Quantum Max Cut on a graph with 11 vertices and 18 edges

On 11 qubits, hᵢⱼ = (1 − SWAPᵢⱼ)/2 projects on a singlet. Bound the top eigenvalue λ of Σ hᵢⱼ over the 18 edges 1–2, 1–8, 2–3, 2–11, 3–4, 3–11, 4–5, 5–6, 5–8, 5–10, 6–7, 6–11, 7–8, 7–11, 8–9, 9–10, 9–11, 10–11.

Bounds are rounded outwards (lower ones down, upper ones up). Percentages come from the printed bounds, and the share of λ that the matching achieves is rounded down.

Any state's score bounds λ from below. A maximum cut, {1,3,5,7,9,11} | {2,4,6,8,10}, misses 3–11, 7–11, 9–11, and scores 15/2 as a product state. Singlets on the matching 2–11, 3–4, 5–10, 6–7, 8–9 leave 1/4 on the other edges, and score 5 + 13/4 = 8.25.

From above, a star of d edges has Σh ≤ (d+1)/2, so the positive parts of 2⟨h⟩ − 1 form a fractional matching. Its dual, yᵢ + yⱼ ≥ 1 with y = 1/2 on every vertex, gives λ ≤ (18 + 5.5)/2 = 11.75.

Squares of Hermitian operators are nonnegative, and expand by h² = h and {hᵢⱼ, hᵢₖ} = (hᵢⱼ + hᵢₖ − hⱼₖ)/2. Images are under the 4 symmetries generated by (1 4)(2 3)(5 8)(6 7)(9 10) and (1 4)(2 3)(5 8)(6 9)(7 10).
  (7 − 5h₁,₂ − 2h₂,₃ − 4h₂,₁₁)² = 49 − 30h₁,₂ − 15h₂,₃ − 26h₂,₁₁ − 5h₁,₃ − 10h₁,₁₁ − 4h₃,₁₁, weight 4, 2 images
  (2 − (h₁,₈ + h₇,₈ + h₈,₉))² = 4 − 2(h₁,₈ + h₇,₈ + h₈,₉) − 0.5(h₁,₇ + h₁,₉ + h₇,₉), weight 6, 2 images
  (9 − 4(h₁,₈ + h₇,₈ + h₈,₉) − 2h₅,₈)² = 81 − 36(h₁,₈ + h₇,₈ + h₈,₉) − 20h₅,₈ − 4(h₁,₅ + h₅,₇ + h₅,₉) − 8(h₁,₇ + h₁,₉ + h₇,₉), weight 3, 2 images
  (3 − 2(h₆,₇ + h₆,₁₁ + h₇,₁₁))² = 9 − 6(h₆,₇ + h₆,₁₁ + h₇,₁₁), weight 20, 2 images
The weighted sum is ≥ 0, with constant 2×4×49 + 2×6×4 + 2×3×81 + 2×20×9 = 1286. Dropping non-edges, each coefficient of −h should reach 120:
  1–2, 3–4: 4×30 = 120
  1–8, 4–5: 6×2 + 3×36 = 120
  2–3: 2×4×15 = 120
  2–11, 3–11: 4×26 + 4×4 = 120
  5–6, 5–10, 7–8, 8–9: 6×2 + 3×36 = 120
  5–8: 2×3×20 = 120
  6–7, 9–10: 20×6 = 120
  6–11, 7–11, 9–11, 10–11: 20×6 = 120
So λ ≤ 1286/120 < 10.7167.

Diagonalization certifies 9.8414 ≤ λ ≤ 9.8415. Measured from the lower end, the stars are 19% off and these squares 8.9%. At level k of a hierarchy, a semidefinite program finds the best sum of squares of degree-k polynomials in Paulis or swaps:
  Pauli level 1 (22 moments): λ ≤ 14.3347, 46% off
  swap level 1 (322 moments): λ ≤ 10.1931, 3.6% off
  Pauli level 2 (322 moments, 0.2 s): λ ≤ 10.0518, 2.1% off
  swap level 1 plus products of two edges (1218 moments, 2 s): λ ≤ 9.8445, 0.031% off

Uncertified ⟨h⟩ at swap level 1 (in brackets, the top eigenstate), for one edge of each symmetry class: 0.81 (0.79) on 1–2, 0.56 (0.56) on 1–8, 0.46 (0.50) on 2–3, 0.48 (0.39) on 2–11, 0.65 (0.63) on 5–6, 0.50 (0.53) on 5–8, 0.62 (0.49) on 6–7, 0.43 (0.46) on 6–11. The relaxation puts 17.681 on the 55 pairs within {1…11}, where a total spin ≥ 1/2 allows (11 − 1)(11 + 3)/8 = 17.5. That constraint alone gives 10.1768, closing 5% of the gap.

Total spin 11/2 scores 0. For each lower total spin S, the top eigenvalue, and its bound from swap level 1 with ⟨hS²⟩ = S(S+1)⟨h⟩ imposed:
  S = 9/2, irrep [10,1], dimension 11 − 1 = 10: x/2 ≈ 3.614, where x⁴ − 15x³ + 74x² − 141x + 88 = 0; bound 3.615
  S = 7/2, irrep [9,2], dimension 55 − 11 = 44: 6.440; bound 6.510
  S = 5/2, irrep [8,3], dimension 165 − 55 = 110: 8.119; bound 8.406
  S = 3/2, irrep [7,4], dimension 330 − 165 = 165: 9.247; bound 9.614
  S = 1/2, irrep [6,5], dimension 462 − 330 = 132: 9.841; bound 10.170
Only S = 1/2 has a bound reaching λ.

By the printed squares alone, the matching achieves 8.25/10.7167 ≥ 76.9% of λ.